A particle in a wavy disc with the harmonics 4 and 5

A hard wall follows (0.6ρ cos t, ρ sin t), with ρ = 1 + 0.05 cos 4t + 0.1 cos 5t. Bound the lowest eigenvalue λ of the continuum −∇² inside.

Bounds, including those on the sums u and v, are rounded outwards (lower ones down, upper ones up). Percentages come from the printed bounds.

The area is 0.60375π, so Faber–Krahn gives λ ≥ 9.578. In polar coordinates, these two sums solve −∇²ψ = k²ψ exactly, for k = 3.26 and 3.46:

u = J₀(3.26r) + 0.06 J₁(3.26r) cos θ − 0.57 J₂(3.26r) cos 2θ + 0.58 J₃(3.26r) cos 3θ + 0.69 J₄(3.26r) cos 4θ + 4.8 J₅(3.26r) cos 5θ
v = J₀(3.46r) − 0.48 J₂(3.46r) cos 2θ + 0.59 J₃(3.46r) cos 3θ + 0.41 J₄(3.46r) cos 4θ + 3 J₅(3.46r) cos 5θ

Along the part of the wall that symmetry doesn't repeat, with each term rounded to four decimals and left out if that gives zero:

t | r, θ | u on the wall | v on the wall
0° | 0.690, 0.0° | 0.0831 + 0.0329 − 0.2306 + 0.0992 + 0.0355 + 0.0581 = 0.0782 | 0.0091 − 0.2059 + 0.1155 + 0.0259 + 0.0476 = −0.0078
15° | 0.667, 24.1° | 0.1246 + 0.0307 − 0.1484 + 0.0280 − 0.0034 − 0.0251 = 0.0064 | 0.0513 − 0.1331 + 0.0327 − 0.0025 − 0.0206 = −0.0722
30° | 0.641, 43.9° | 0.1732 + 0.0246 − 0.0082 − 0.0553 − 0.0273 − 0.0319 = 0.0751 | 0.1012 − 0.0074 − 0.0648 − 0.0200 − 0.0262 = −0.0172
45° | 0.725, 59.0° | 0.0215 + 0.0163 + 0.1140 − 0.1109 − 0.0235 + 0.0310 = 0.0484 | −0.0527 + 0.1010 − 0.1286 − 0.0171 + 0.0253 = −0.0721
60° | 0.939, 70.9° | −0.2805 + 0.0062 + 0.2179 − 0.1562 + 0.0227 + 0.2241 = 0.0342 | −0.3329 + 0.1814 − 0.1744 + 0.0161 + 0.1790 = −0.1308
75° | 1.097, 80.9° | −0.3895 + 0.0010 + 0.2426 − 0.1057 + 0.1199 + 0.3005 = 0.1688 | −0.4025 + 0.1869 − 0.1134 + 0.0824 + 0.2349 = −0.0117
90° | 1.050, 90.0° | −0.3683 + 0.2664 + 0.1329 = 0.0310 | −0.3947 + 0.2110 + 0.0922 = −0.0915
105° | 0.908, 99.1° | −0.2466 − 0.0034 + 0.2627 + 0.0806 + 0.0704 − 0.1398 = 0.0239 | −0.3046 + 0.2213 + 0.0906 + 0.0499 − 0.1120 = −0.0548
120° | 0.848, 109.1° | −0.1700 − 0.0083 + 0.2127 + 0.1298 + 0.0166 − 0.1448 = 0.0360 | −0.2366 + 0.1827 + 0.1476 + 0.0119 − 0.1168 = −0.0112
135° | 0.842, 121.0° | −0.1616 − 0.0132 + 0.1270 + 0.1519 − 0.0385 − 0.0600 = 0.0056 | −0.2289 + 0.1093 + 0.1728 − 0.0275 − 0.0484 = −0.0227
150° | 0.766, 136.1° | −0.0462 − 0.0215 − 0.0098 + 0.0832 − 0.0505 + 0.0717 = 0.0269 | −0.1194 − 0.0086 + 0.0959 − 0.0365 + 0.0583 = −0.0103
165° | 0.634, 155.9° | 0.1852 − 0.0313 − 0.1399 − 0.0248 − 0.0029 + 0.0199 = 0.0062 | 0.1136 − 0.1262 − 0.0291 − 0.0021 + 0.0164 = −0.0274
180° | 0.570, 180.0° | 0.3061 − 0.0349 − 0.1824 − 0.0622 + 0.0180 − 0.0239 = 0.0207 | 0.2399 − 0.1664 − 0.0735 + 0.0133 − 0.0198 = −0.0065

A fine grid with a bound on the second derivative proves u ≥ 0.0026 and v ≤ −0.0062 on the whole wall. As v(0) = 1, a nodal domain of v lies inside, so λ ≤ 3.46² = 11.9716. If u were negative somewhere inside, that nodal domain would have the level 3.26², and so by Faber–Krahn an area of at least 0.5441π. For r ≤ 0.25, |Jₘ(x)| ≤ (x/2)ᵐ/m! gives u ≥ J₀(0.815) − 0.080 > 0. The remaining area 0.54125π is too small. So u is positive, and by Barta λ ≥ 3.26² = 10.6276. Linear programs for the coefficients, which must leave a margin for the gaps in the grid, give:

highest order | lower | upper | gap/upper | time
0 | 4.7 | 17.9 | 74% | 0.2 s
1 | 5.0 | 15.5 | 68% | 0.4 s
2 | 8.8 | 13.7 | 36% | 0.3 s
4 | 9.3 | 12.8 | 27% | 0.5 s
7 | 10.7 | 11.8 | 9.3% | 0.7 s
11 | 10.99 | 11.47 | 4.2% | 1.0 s
17 | 11.07 | 11.39 | 2.8% | 1.7 s

The best lower bound, 11.07, beats Faber–Krahn by 16%.